5 + 7 + 3 unequal charges on the sphere S² with the Yukawa repulsion exp(−2r)/r

15 classical particles lie on the unit sphere in ℝ³: 5 of kind A with charge q = 1, 7 of kind B with charge q = 2 and 3 of kind C with charge q = 6. A pair at chord distance r has the energy qq′ times exp(−2r)/r. Enclose the lowest total energy E₀.

Bounds are rounded outwards (lower ones down, upper ones up). Unless stated otherwise, gaps come from the printed bounds, and shares of the gap are rounded so that they add up.

Write exp(−2r)/r as f(t), with t = x·y = 1 − r²/2. The zonal polynomials of S² are P₁ = t, P₂ = (3t² − 1)/2, P₃ = (5t³ − 3t)/2, P₄ = (35t⁴ − 30t² + 3)/8, … By the addition theorem, Σ_ij z_i z_j P_k(t_ij) ≥ 0 for any weights z.

First take z = q. Then any h = Σ c_k P_k ≤ f with c₁, c₂, … ≥ 0 gives E₀ ≥ [1369c₀ − 141h(1)]/2, as Σq = 37 and Σq² = 141. That is the Delsarte–Yudin problem for M = 1369/141 ≈ 9.709 equal particles. If their low multipoles vanished, a particle's partners would have Σ t^j = M⟨t^j⟩ − 1, with the uniform average ⟨t^j⟩, that is −1, 2.2364, −1, 0.9418, −1, … The best h of degree m touches f at the nodes t of their Gauss or Radau rule, with weights w, and proves 70.5 Σ w f. The table uses the unrounded t and w.
m | t (w) | f(t) | lower bound
1 | −0.115 (8.71) | 0.03380 | 20.7
2 | −1 (2.07), 0.160 (6.64) | 0.009158, 0.05779 | 28.40
3 | −0.672 (3.83), 0.322 (4.88) | 0.01410, 0.08366 | 32.60
4 | −1 (0.45), −0.587 (3.63), 0.340 (4.64) | 0.009158, 0.01590, 0.08755 | 32.96

A single h touches f at the same t for all pairs, whatever their charges. Instead give pairs of the kinds a and b their own h_ab = c_ab + Σ G_k[a, b] P_k ≤ f. If the matrices G_k are positive semidefinite, each multipole term T_k = ½ Σ_ij q_i q_j G_k[a_i, a_j] P_k(t_ij) is nonnegative, and E is a constant plus Σ_pairs qq′(f − h_ab) + Σ T_k. A certificate of degree 3, checked in interval arithmetic, is
h_AA = 0.09406 + 0.2128 P₁ + 0.1744 P₂ + 0.1164 P₃
h_AB = 0.09434 + 0.1947 P₁ + 0.1534 P₂ + 0.0887 P₃
h_AC = 0.08567 + 0.1472 P₁ + 0.0978 P₂ + 0.0397 P₃
h_BB = 0.09269 + 0.1782 P₁ + 0.135 P₂ + 0.0677 P₃
h_BC = 0.08181 + 0.1347 P₁ + 0.086 P₂ + 0.0303 P₃
h_CC = 0.06919 + 0.1019 P₁ + 0.0549 P₂ + 0.0136 P₃
The G_k pass an exact positivity test, with determinants 9.1×10⁻¹⁰, 6.0×10⁻¹⁰, 4.9×10⁻¹⁰. The constant is qq′c_ab for each pair, less ½q² Σ_k G_k[a, a] for each particle:
E₀ ≥ 10 × 0.09406 + 70 × 0.09434 + 90 × 0.08567 + 84 × 0.09269 + 252 × 0.08181 + 108 × 0.06919 − 2.5 × 0.5036 − 14 × 0.3809 − 54 × 0.1704 = 35.3361.

Semidefinite programs give the best certificates. The middle columns are the dual optimum's nearest shell with at least 0.05 partners, as t (partners), and are uncertified.
degree | A around A | A around B | A around C | B around B | B around C | C around C | lower bound | seconds
1 | 0.037 (4) | 0.008 (5) | −0.098 (5) | −0.021 (6) | −0.13 (7) | −0.246 (2) | 21.1 | 0.07
2 | 0.375 (2.78) | 0.334 (4.33) | 0.184 (3.29) | 0.292 (4.67) | 0.135 (4.87) | −0.049 (1.99) | 29.55 | 0.1
3 | 0.608 (3.36) | 0.556 (2.19) | 0.352 (2.58) | 0.5 (3.34) | 0.284 (4.13) | 0.032 (1.34) | 35.35 | 0.1
4 | 0.701 (3.2) | 0.64 (1.41) | 0.387 (2.46) | 0.574 (2.85) | 0.309 (4.07) | 0.019 (1.25) | 37.14 | 0.2
6 | 0.761 (1.3) | 0.675 (1.2) | 0.484 (2.76) | 0.582 (2.47) | 0.36 (3.68) | 0.099 (0.44) | 38.202 | 0.4
10 | 0.756 (0.64) | 0.68 (1.17) | 0.485 (3.38) | 0.59 (2.43) | 0.365 (3.55) | −0.48 (2) | 38.256 | 0.6
18 | 0.755 (0.69) | 0.68 (1.12) | 0.485 (3.41) | 0.59 (2.49) | 0.366 (3.52) | −0.475 (2) | 38.256 | 1.3

The best of 800 numerical descents (point group Cs) has its nearest pairs in these ranges (up to four in a row).
pairs | t (partners) | energy of all such pairs
A around A | 0.78 to 0.73 (1.2), 0.19 (0.8), 0.05 (0.8), −0.26 to −0.28 (1.2) | 1.3854
A around B | 0.71 to 0.66 (0.86), 0.2 (0.29), 0.05 (0.29), −0.06 to −0.1 (0.86) | 4.5361
A around C | 0.54 to 0.52 (2), 0.45 (0.67), 0.35 (0.67), −0.28 (0.67) | 8.2811
B around B | 0.6 to 0.57 (2.57), −0.06 to −0.12 (1.14), −0.22 to −0.23 (0.86), −0.56 (0.57) | 7.7609
B around C | 0.37 to 0.35 (3.67), −0.19 (0.33), −0.42 to −0.43 (2), −0.97 (1) | 14.2923
C around C | −0.43 to −0.46 (2) | 2.1239
So 38.256 ≤ E₀ ≤ 38.380. Relative to the upper bound, the gap is 14% with a single h of degree 4, and with matrices 45% at degree 1, 23% at 2, 7.9% at 3, 3.2% at 4, 0.46% at 6, 0.32% at 10 and 0.32% at 18.

From unrounded values, the last gap comes from f − h on AC pairs (26%), T₅ (20%), T₃ (11%), T₂ (7%) and other terms, each no larger (36% in all). In the degree-18 certificate, the top eigenvectors of G₁, G₂, …, times the charges, weight a C 3.69, 2.8, 1.75, 0.65, −0.37, −1.16, −1.54 times as much as an A, against the charge ratio 6.